An electron and a repulsive charge in a disc with a magnetic field: local-energy bounds

In effective atomic units, H = ½(−i∇ + A)² + 1/r acts in the 2D continuum region r < 2, with ψ = 0 at r = 2. The vector potential A_φ = 0.25r describes a uniform field B = 0.5. States go as e^(imφ). Bound E, the lowest level with m = 0, from both sides. Levels are counted within that sector.

Bounds, including intermediate ones, are rounded outwards (lower ones down, upper ones up). Gaps and shortfalls come from the printed numbers.

Here ½(m/r + A_φ)² = 0.03125r². Since 1/r + 0.03125r² ≥ 0.625, and the lowest level without it is at least 0.7228, E ≥ 1.347.

Put r = 2x and write the radial function as f(x). On 0 < x < 1,
  Hf = [−x f″ − f′ + (4 + x³)f]/(8x).
The boundary condition is f(1) = 0. If f > 0 inside, E lies between the extremes of the local energy e = Hf/f (Barta). For e to stay finite, f needs f′(0) = 4f(0) (the cusp) and f″(1) = −f′(1).

For f = a₀ + a₁x + a₂x² + a₃x³ that means 4a₀ − a₁ = 0, a₀ + a₁ + a₂ + a₃ = 0 and a₁ + 4a₂ + 9a₃ = 0, so f = 5 + 20x − 41x² + 16x³ = (1 − x)(5 + 25x − 16x²). Then e = (244 − 64x + 5x² + 25x³ − 16x⁴)/(40 + 200x − 128x²), which is least near x = 0.88 and greatest at x = 0, so 1.70 ≤ E ≤ 6.1.

Degree 4 allows:
  f = (1 − x)(2 + 10x + 9x² − 11x³) = 2 + 8x − x² − 20x³ + 11x⁴,
  f′ = 8 − 2x − 60x² + 44x³,
  f″ = −2 − 120x + 132x²,
  8x·Hf = 36x + 176x² − 254x³ + 52x⁴ − x⁵ − 20x⁶ + 11x⁷,
  e = (36 + 212x − 42x² + 10x³ + 9x⁴ − 11x⁵)/(16 + 80x + 72x² − 88x³).
Expand both polynomials in x^j(1 − x)^(5 − j):
j | numerator | denominator | ratio
0 | 36 | 16 | 2.250
1 | 392 | 160 | 2.450
2 | 1166 | 552 | 2.112
3 | 1516 | 768 | 1.974
4 | 931 | 440 | 2.116
5 | 214 | 80 | 2.675
The denominators are positive, so f has no other zero and e is a weighted mean of the ratios. Rows 3 and 5, rounded outwards, prove 1.973 ≤ E ≤ 2.675.

Degree 8 does better:
  f = (1 − x)(15 + 75x + 70x² − 48x³ − 68x⁴ + x⁵ + 44x⁶ − 15x⁷) = 15 + 60x − 5x² − 118x³ − 20x⁴ + 69x⁵ + 43x⁶ − 59x⁷ + 15x⁸,
  f′ = 60 − 10x − 354x² − 80x³ + 345x⁴ + 258x⁵ − 413x⁶ + 120x⁷,
  f″ = −10 − 708x − 240x² + 1380x³ + 1290x⁴ − 2478x⁵ + 840x⁶,
  8x·Hf = 260x + 1042x² − 137x³ − 1745x⁴ − 1277x⁵ + 2945x⁶ − 1216x⁷ + 129x⁸ + 43x⁹ − 59x¹⁰ + 15x¹¹,
  e = (260 + 1302x + 1165x² − 580x³ − 1857x⁴ + 1088x⁵ − 128x⁶ + x⁷ + 44x⁸ − 15x⁹)/(120 + 600x + 560x² − 384x³ − 544x⁴ + 8x⁵ + 352x⁶ − 120x⁷).
Expand both polynomials in x^j(1 − x)^(9 − j):
j | numerator | denominator | ratio
0 | 260 | 120 | 2.16667
1 | 3642 | 1680 | 2.16786
2 | 20941 | 9680 | 2.16333
3 | 65871 | 30416 | 2.16567
4 | 124800 | 57632 | 2.16546
5 | 147778 | 68248 | 2.16531
6 | 109581 | 50544 | 2.16803
7 | 49156 | 22664 | 2.16890
8 | 12160 | 5624 | 2.16216
9 | 1280 | 592 | 2.16216
Rows 8 and 7, rounded outwards, prove 2.16216 ≤ E ≤ 2.16891. Subdivision sharpens that to 2.16216 ≤ E ≤ 2.16685, with e least at x = 1.

The next level in the sector is Δ ≈ 3.65 higher. Polynomials fitted to flatten e about a numerical solution's energy, checked exactly, give:
degree | lower | upper | gap/Δ | seconds
5 | 2.01 | 2.36 | 0.096 | 0.008
7 | 2.161 | 2.172 | 0.0030 | 0.01
9 | 2.16585 | 2.16606 | 5.8e-5 | 0.02
11 | 2.1659481 | 2.1659509 | 7.7e-7 | 0.02

At E ≈ 2.166 the eigenfunction's series begins 1 + 4x − 0.332x² − 7.85x³ − 1.54x⁴ + 5.35x⁵, and f/15 begins 1 + 4x − 0.333x² − 7.87x³ − 1.33x⁴ + 4.6x⁵. The printed f of degree 8 has ⟨r⟩ ≈ 1.034, against 1.034 for the eigenfunction (both uncertified). Its bounds are 0.0013 Δ apart, while its mean energy is only 6.7e-9 Δ above E (from unrounded values). The comparison bound falls short of the best upper bound by 0.22 Δ (potential's minimum).

Local-energy bounds on the same level with ∂ψ/∂r = −σψ at r = 2:
σ | lower | upper
0 | 0.9040 | 0.9041
0.5 | 1.1888 | 1.1889
5 | 1.8988 | 1.8989
∞ (ψ = 0) | 2.1659 | 2.1660